Spin-3/2 Ising model on the square-hexagon-dodecagon lattice, with J₁, J₁′, J₂ and D

The infinite square-hexagon-dodecagon lattice has sites (1,−4), (3,−4), (4,−3), (4,−1), (−4,1), (3,1), (4,2), (−4,3), (1,3), (−3,4), (−1,4), (2,4), repeated with periods (5,5) and (−5,10), with metric R² = x² + xy + y². Each site has a doubled spin S = ±1 or ±3, and H = Σ J SᵢSⱼ + Σ D Sᵢ², counting each pair once, with couplings labelled by symmetry class.

class | R² | example | pairs per site
1 | 3 | (3,1) to (4,2) | 1/2
1′ | 3 | (4,−1) to (3,1) | 1/2
2 | 4 | (3,1) to (1,3) | 1/2

Bound the ground-state energy per site, E₀, for (J₁, J₁′, J₂, D) = (3, −3, 1, 2), (−4, 4, 1, 1) and (4, 1, 1, 1).

With spatial averages Q = ⟨S²⟩ and C = ⟨SᵢSⱼ⟩, the energy per site is E = (1/2)J₁C₁ + (1/2)J₁′C₁′ + (1/2)J₂C₂ + DQ. An inequality that holds in every state of a small cluster can be averaged over all the cluster's symmetry images. That makes it a linear constraint on these moments in any configuration, periodic or not. Below, a, b, c, … are the values on a cluster's sites, in order, and brackets give the classes of their pairs. Each step adds a constraint that the last optimum violates, and minimizes E again. The steps were picked from a wider search, with the final certificate known.

For (3, −3, 1, 2), E = 2Q + (3/2)C₁ − (3/2)C₁′ + (1/2)C₂. Term by term, E ≥ −59/2 at the moments (Q, C₁, C₁′, C₂) = (1, −9, 9, −9).
On the pair a (4,−1), b (3,1) [in class 1′], ⟨(b−a)²⟩ = 2Q − 2C₁′, so L₁ = Q − C₁′ ≥ 0. It was −8 at the last optimum; now linear programming gives E ≥ −35/2 at (1, −9, 1, −9).
On (3,1), (1,3) [in class 2], ⟨(a+b)²⟩ = 2Q + 2C₂, so L₂ = Q + C₂ ≥ 0. It was −8; now E ≥ −27/2 at (1, −9, 1, −1).
On (3,1), (4,2) [in class 1], ⟨(a+b)²⟩ = 2Q + 2C₁, so L₃ = Q + C₁ ≥ 0. It was −8, but (9, −9, 9, −9) still reaches −27/2.
On the 5-site cluster a (4,−1), b (7,−1), c (3,1), d (6,1), e (4,2), add these lines, whose means follow the arrows:
  2ce + bd → 3C₁
  −de − 2ac → −3C₁′
  ab − ae → 0, in a further class 4, with R² = 9
Over 4⁵ states the least sum is −36, so L₄ = 12 + C₁ − C₁′ ≥ 0. It was −6; now E ≥ −9 at (6, −6, 6, −6).
On the sites of L₄, add:
  5(a² + b² + e²) + 3(c² + d²) → 21Q
  6(bd + ce) → 12C₁
  −6(ac + de) → −12C₁′
  10ab − 2(ae + be) − 6cd → 0, in class 4
  6ad − 6bc → 0, in a further class 5, with R² = 12
Over 4⁵ states the least sum is 5, so L₅ = −5 + 21Q + 12C₁ − 12C₁′ ≥ 0. It was −23; now E ≥ −103/14 at (149/21, −149/21, 103/21, −149/21).
On the regular hexagon a (6,−2), b (4,−1), c (7,−1), d (3,1), e (6,1), f (4,2), add:
  a² + b² + c² + d² + e² + f² → 6Q
  2(ab + ce + df) → 6C₁
  −2(ac + bd + ef) → −6C₁′
Over 4⁶ states the least sum is −26, so L₆ = 13 + 3Q + 3C₁ − 3C₁′ ≥ 0. It was −12/7; now E ≥ −13/2 at (19/3, −19/3, 13/3, −19/3).
The certificate is E + 13/2 = (1/2)L₂ + (1/2)L₆, in which no term is negative. From above, a search of periodic cells suggests S = −1 at (2,−11), (4,2); S = +1 at (−11,2), (2,4); S = −3 at (1,−7), (2,−6), (4,−3), (−12,1), (8,1), (1,3), (−6,4), (−1,4), (1,6), (1,11); otherwise S = +3, with periods (5,5), (15,−15) (24-site cell). Per cell SᵢSⱼ sums to −84 over 12, 60 over 12 and −92 over 12 pairs, and the moments are (23/3, −7, 5, −23/3), so E₀ = −13/2.
Relative to the ordering energy (a uniformly random configuration’s energy minus this one’s), 10 + 13/2 = 33/2, the gap went 139%, 67%, 42%, 42%, 15%, 5.2%, 0, and dropping one constraint reopens it to 8.1% (L₂) or 5.2% (L₆). The simpler choice of S = −3 at (4,−1), (3,1), (6,1), (−1,4), (2,4), (1,6); otherwise S = +3, with periods (5,5), (−5,10) (12-site cell) has moments (9, −9, 3, −9), so the certificate's nonzero term is L₆ = 4, and it lies (1/2)·4 = 2 above the lower bound.

For (−4, 4, 1, 1), E = Q − 2C₁ + 2C₁′ + (1/2)C₂. With L₁ to L₆, E ≥ −71/2 at (1, 9, −9, −1).
On the sites of L₁, ⟨(a+b)²⟩ = 2Q + 2C₁′, so L₇ = Q + C₁′ ≥ 0. It was −8; now E ≥ −63/2 at (9, 9, −9, −9).
On the sites of L₄, add:
  −bd − 2ce → −3C₁
  2ac + de → 3C₁′
  ab − ae → 0, in class 4
Over 4⁵ states the least sum is −36, so L₈ = 12 − C₁ + C₁′ ≥ 0. It was −6; now E ≥ −45/2 at (3, 9, −3, −3).
On the sites of L₄, add:
  5(a² + b² + e²) + 3(c² + d²) → 21Q
  −6(bd + ce) → −12C₁
  6(ac + de) → 12C₁′
  10ab − 2(ae + be) − 6cd → 0, in class 4
  6bc − 6ad → 0, in class 5
Over 4⁵ states the least sum is 5, so L₉ = −5 + 21Q − 12C₁ + 12C₁′ ≥ 0. It was −86; now E ≥ −859/42 at (149/21, 9, −3, −149/21).
On the sites of L₆, add:
  a² + b² + c² + d² + e² + f² → 6Q
  −2(ab + ce + df) → −6C₁
  2(ac + bd + ef) → 6C₁′
Over 4⁶ states the least sum is −26, so L₁₀ = 13 + 3Q − 3C₁ + 3C₁′ ≥ 0. It was −12/7; now E ≥ −121/6 at (23/3, 9, −3, −23/3).
The certificate is E + 121/6 = (1/2)L₂ + (3/2)L₈ + (1/6)L₁₀. Take S = −1 at (−12,1), (1,3); S = +1 at (1,−12), (3,1); S = −3 at (2,−6), (4,−3), (−7,1), (6,1), (11,1), (−11,2), (−6,4), (−1,4), (2,4), (1,8); otherwise S = +3, with periods (5,5), (15,−15) (24-site cell). Per cell SᵢSⱼ sums to 84 over 12, −60 over 12 and −92 over 12 pairs, and the moments are (23/3, 7, −5, −23/3), so E₀ = −121/6.
Relative to the ordering energy, 5 + 121/6 = 151/6, the gap went 61%, 45%, 9.3%, 1.1%, 0, and dropping one constraint reopens it to 2.6% (L₂), 7.9% (L₈) or 1.1% (L₁₀). The simpler choice of S = −3 where x + 2y ≡ 2, 7, 10 mod 15; otherwise S = +3 (12-site cell) has moments (9, 9, −3, −9), so the certificate's nonzero term is L₁₀ = 4, and it lies (1/6)·4 = 2/3 above the lower bound.

For (4, 1, 1, 1), E = Q + 2C₁ + (1/2)C₁′ + (1/2)C₂. With L₁ to L₁₀, E ≥ −18 at (9, −9, −9, −9).
The certificate is E + 18 = (1/2)L₂ + (1/2)L₃ + (3/2)(9 + C₁) + (1/2)(9 + C₁′). Take S = −3 where 4x − y ≡ 1, 2, 13, 14 mod 15; otherwise S = +3 (12-site cell). Per cell SᵢSⱼ sums to −54 over 6, −54 over 6 and −54 over 6 pairs, which matches the optimum, so E₀ = −18.
For general couplings the multipliers are J₂/2 on L₂, (2D − J₂)/2 on L₃, (J₁ + J₂ − 2D)/2 on (9 + C₁) and J₁′/2 on (9 + C₁′). Varying J₂ alone, the proof holds for 0 ≤ J₂ ≤ 2. Below 0 the structure is beaten by S = −3 where x ≡ 2, 4 mod 5; otherwise S = +3 (12-site cell), with moments (9, −9, −9, 9).

The searches whose results were kept took 0.2 s.